The best shape of cluster for the spinless t–V model on the honeycomb lattice with second-neighbour bonds at n = 1/6

Spinless fermions move on an infinite two-dimensional lattice with sites A and B in each cell. Each cell's bonds, with the far end's cell offset in brackets, are of two types:
  α (first neighbours): A–B, B–A(1,0), B–A(0,1), with t = 1, V = −1
  β (second neighbours): A–A(1,0), B–B(1,0), A–A(0,1), B–B(0,1), A–A(1,−1), B–B(1,−1), with t = −0.3, V = −0.3
Each site has nine bonds.

  H = Σ_bonds [−t T_ij + V n_i n_j],

with T_ij = c†_i c_j + h.c. and n_i = c†_i c_i. There are n = 1/6 fermions per site, or 1/3 per cell, and e is the ground-state energy per site.

Which of these clusters of nine sites gives the highest lower bound on e? Sites are named by position, so B10 is site B of cell (1,0).
  (a) A02 B02 A03 A11 B11 A21 B21 A22 A30
  (b) A03 A04 A12 B12 A13 A20 A21 A22 A23
  (c) A02 B02 B03 B04 B11 A12 B12 B20 A21
  (d) A02 B02 A03 B03 A12 A13 B20 B21 A22
  (e) A01 B01 A02 B02 A03 A11 A12 A20 A30
  (f) A01 B01 A02 A10 B10 A11 A12 A20 A21
  (g) A01 B01 A02 B02 A10 B10 A11 B11 A12
  (h) A01 B01 A02 B02 B10 A11 B11 A12 A21
  (i) A00 B00 A01 B01 A02 A10 B10 A11 A20

Bounds are rounded outwards (lower ones down, upper ones up), and a tiny safety margin can shift even round values. Gaps come from the printed numbers.

Averaging a ground state over the lattice's symmetries keeps its energy and gives equivalent terms equal means. All sites are equivalent. So if a cluster operator h has the same total coefficient, for each type of term, as one cell of H − μ Σ n_i, then 2e − (1/3)μ = ⟨h⟩, which is at least the lowest level λ of h over all sectors of particle number. Each bound has its own best μ, and a cluster's means refer to a mixture of the lowest states of h with the right density. A cell has three α bonds and six β bonds, so with the sites numbered as listed, equal weights are:
cluster | bonds | shape | weight of a bond (α, β) | of a site
(a) | α 12 23 45 56 67 78, β 13 14 25 46 57 68 69 | four triangles, 4-ring, one dangling site | 1/2, 6/7 | 2/9
(b) | α 34 45 48, β 12 13 15 25 35 37 38 58 59 67 78 89 | eight triangles, one dangling site | 1, 1/2 | 2/9
(c) | α 12 26 56 59 67 89, β 16 23 25 27 34 37 57 58 69 | eight triangles, one dangling site | 1/2, 2/3 | 2/9
(d) | α 12 23 25 34 46 89, β 13 15 24 35 36 56 59 69 78 | eight triangles, two dangling sites | 1/2, 2/3 | 2/9
(e) | α 12 23 26 34 45 47, β 13 16 24 35 36 37 57 67 68 89 | ten triangles, two dangling sites | 1/2, 3/5 | 2/9
(f) | α 12 23 26 45 56 58, β 13 14 16 25 36 37 46 48 67 68 69 79 89 | 13 triangles | 1/2, 6/13 | 2/9
(g) | α 12 23 27 34 49 56 67 78 89, β 13 15 17 24 26 28 37 39 48 57 68 79 | 16 triangles | 1/3, 1/2 | 2/9
(h) | α 12 23 26 34 48 56 67 78 79, β 13 16 24 25 27 36 38 47 57 68 69 89 | 17 triangles | 1/3, 1/2 | 2/9
(i) | α 12 23 26 34 45 48 67 78 79, β 13 16 24 27 35 36 38 47 58 68 69 89 | 17 triangles | 1/3, 1/2 | 2/9

Upper bounds come from trial states. Uncorrelated sites, filled at random, have energy −1/15. A Hartree–Fock state with about equal densities on all sites gives e ≤ −0.3406. Separate strips holding 22/27 of the bonds, in matrix-product states of bond dimension 20, give e ≤ −0.3502. Large domains of trial states with densities 0 and 1/2 give e ≤ −0.4287. A gap is the distance from a lower bound to −0.4287, relative to the energy −1/15 + 0.4287 ≈ 0.3620 gained over the uncorrelated sites.

Each bound is at its best μ. N lists the particle numbers in one optimal mixture, with uncertified probabilities.
cluster | equal weights | optimized weights | gap | N | seconds
(a) | −0.6484 | −0.5199 | 25% | 0 (0.672), 1 (0.013), 2 (0.012), 4 (0.124), 5 (0.104), 6 (0.075) | 0.8
(b) | −1.0460 | −0.5078 | 22% | 0 (0.662), 1 (0.110), 2 (0.014), 5 (0.011), 6 (0.129), 7 (0.053), 8 (0.021) | 0.9
(c) | −0.6507 | −0.4893 | 17% | 0 (0.736), 1 (0.009), 2 (0.005), 3 (0.020), 4 (0.009), 5 (0.046), 6 (0.066), 7 (0.109) | 1
(d) | −0.6296 | −0.4897 | 17% | 0 (0.696), 1 (0.039), 2 (0.016), 3 (0.005), 4 (0.070), 5 (0.012), 6 (0.068), 7 (0.085), 8 (0.009) | 1
(e) | −0.6450 | −0.4874 | 16% | 0 (0.688), 1 (0.051), 2 (0.011), 4 (0.040), 5 (0.077), 6 (0.046), 7 (0.086), others (0.001) | 2
(f) | −0.6531 | −0.4864 | 16% | 0 (0.723), 2 (0.028), 4 (0.014), 5 (0.036), 6 (0.168), 7 (0.028), others (0.003) | 0.6
(g) | −0.5094 | −0.4682 | 11% | 0 (0.738), 2 (0.014), 3 (0.023), 5 (0.024), 6 (0.125), 7 (0.076) | 0.9
(h) | −0.5198 | −0.4686 | 11% | 0 (0.73), 2 (0.02), 3 (0.01), 5 (0.02), 6 (0.22) | 0.6
(i) | −0.5097 | −0.4714 | 12% | 0 (0.70), 2 (0.07), 6 (0.23) | 0.2

Cluster (g) is best either way. Here a cluster with more bonds always gives the better optimized bound. Reweighting helps (b) most, by 0.5382.

The weights of (a), at μ = −3.12, round to
  h = −0.05 T_12 − 0.03 T_23 − 0.53 T_45 − 1.1 T_56 − 0.96 T_67 − 0.33 T_78 + 0.01 T_13 + 0.07 T_14 + 0.15 T_25 + 0.45 T_46 + 0.57 T_57 + 0.39 T_68 + 0.16 T_69 − 0.04 n_1 n_2 − 0.05 n_2 n_3 − 0.49 n_4 n_5 − 1.18 n_5 n_6 − 0.97 n_6 n_7 − 0.27 n_7 n_8 − 0.02 n_1 n_3 − 0.07 n_1 n_4 − 0.19 n_2 n_5 − 0.6 n_4 n_6 − 0.28 n_5 n_7 − 0.49 n_6 n_8 − 0.15 n_6 n_9 + 0.06 n_1 + 0.14 n_2 + 0.04 n_3 + 0.65 n_4 + 1.44 n_5 + 2.33 n_6 + 1.09 n_7 + 0.43 n_8 + 0.06 n_9.
With 0, 1, 2, … fermions the lowest levels are about 0.000, 0.002, 0.003, 0.002, −0.001, 0.002, 0.001, 0.006, 0.12, 1.44. The proved minimum gives e ≥ [−0.0012 − 3.12 × 1/3]/2 = −0.5206. A separate certificate, not shown, has less rounded coefficients, and its own minimum over all particle numbers gives −0.5199.

For (g), at μ = −2.809, h is the sum over rows of the coefficient times the average of the operators.
operators | equal share | mean at equal shares (uncertified) | optimized coefficient, rounded
T_ij on α bonds, total −3:
  T_12 | 1/9 | 0.16 | −0.32
  T_23 | 1/9 | 0.20 | −0.45
  T_27 | 1/9 | 0.15 | −0.655
  T_34 | 1/9 | 0.28 | −0.228
  T_49 | 1/9 | 0.19 | −0.189
  T_56 | 1/9 | 0.14 | −0.063
  T_67 | 1/9 | 0.19 | −0.362
  T_78 | 1/9 | 0.20 | −0.506
  T_89 | 1/9 | 0.25 | −0.227
T_ij on β bonds, total 1.8:
  T_13 | 1/12 | −0.06 | 0.035
  T_15 | 1/12 | −0.10 | 0.044
  T_17 | 1/12 | −0.10 | 0.176
  T_24 | 1/12 | −0.04 | 0.203
  T_26 | 1/12 | −0.12 | 0.177
  T_28 | 1/12 | −0.04 | 0.277
  T_37 | 1/12 | −0.01 | 0.278
  T_39 | 1/12 | 0.03 | 0.142
  T_48 | 1/12 | 0.03 | 0.128
  T_57 | 1/12 | −0.005 | 0.068
  T_68 | 1/12 | −0.09 | 0.042
  T_79 | 1/12 | −0.05 | 0.23
n_i n_j on α bonds, total −3:
  n_1 n_2 | 1/9 | 0.04 | −0.282
  n_2 n_3 | 1/9 | 0.10 | −0.432
  n_2 n_7 | 1/9 | 0.16 | −0.862
  n_3 n_4 | 1/9 | 0.04 | −0.219
  n_4 n_9 | 1/9 | 0.05 | −0.136
  n_5 n_6 | 1/9 | 0.01 | −0.039
  n_6 n_7 | 1/9 | 0.08 | −0.304
  n_7 n_8 | 1/9 | 0.11 | −0.488
  n_8 n_9 | 1/9 | 0.04 | −0.238
n_i n_j on β bonds, total −1.8:
  n_1 n_3 | 1/12 | 0.04 | −0.109
  n_1 n_5 | 1/12 | 0.005 | 0.007
  n_1 n_7 | 1/12 | 0.06 | −0.205
  n_2 n_4 | 1/12 | 0.10 | −0.216
  n_2 n_6 | 1/12 | 0.08 | −0.167
  n_2 n_8 | 1/12 | 0.12 | −0.223
  n_3 n_7 | 1/12 | 0.14 | −0.254
  n_3 n_9 | 1/12 | 0.08 | −0.076
  n_4 n_8 | 1/12 | 0.08 | −0.068
  n_5 n_7 | 1/12 | 0.03 | −0.101
  n_6 n_8 | 1/12 | 0.07 | −0.108
  n_7 n_9 | 1/12 | 0.11 | −0.28
n_i, total 5.618:
  n_1 | 1/9 | 0.09 | 0.32
  n_2 | 1/9 | 0.24 | 1.276
  n_3 | 1/9 | 0.20 | 0.653
  n_4 | 1/9 | 0.17 | 0.366
  n_5 | 1/9 | 0.05 | 0.097
  n_6 | 1/9 | 0.14 | 0.356
  n_7 | 1/9 | 0.27 | 1.453
  n_8 | 1/9 | 0.19 | 0.684
  n_9 | 1/9 | 0.16 | 0.413
The levels are about 0.000, 0.044, 0.0002, 0.0001, 0.019, 0.00008, 0.0003, 0.0005, 0.07, 0.82. The proved minimum gives e ≥ [−0.0001 − 2.809 × 1/3]/2 ≥ −0.4683. Keeping more decimals of the minimum gives −0.4682. Equal weights let ⟨n_7⟩ exceed ⟨n_5⟩ by 0.22, and the optimum brings both to about 0.17.

The gap 0.0395 of (g) splits among the terms of H by the difference of their uncertified means:
term | coefficient per site | mean in the bound | in the best trial state | part of the gap
T_ij on α bonds | −1.5 | 0.1159 | 0.1663 | −0.0756
T_ij on β bonds | 0.9 | −0.0518 | −0.0117 | 0.0361
n_i n_j on α bonds | −1.5 | 0.1000 | 0.0626 | 0.0561
n_i n_j on β bonds | −0.9 | 0.1084 | 0.0832 | 0.0227
These approximate parts add up to 0.0393.

Two shapes can share H, each adding its own λ. Pairing (g) with (h) gives −0.4681, and pairing it with (a), (b), (c), (d), (e), (f) or (i) gains nothing at this precision.

Result: −0.4681 ≤ e ≤ −0.4287, a gap of 11%. The lower bound comes from pairing (g) with (h), by a separate certificate that is not shown. The best single-domain mean-field energy found, −0.3406, is too high by 0.0881 to 0.1275.

With V tripled, the optimized bounds become (a) −1.2001, (b) −1.2001, (c) −1.2001, (d) −1.2001, (e) −1.2001, (f) −1.2001, (g) −1.2001, (h) −1.2001 and (i) −1.2001, so now (a), (b), (c), (d), (e), (f), (g), (h) and (i) tie for best.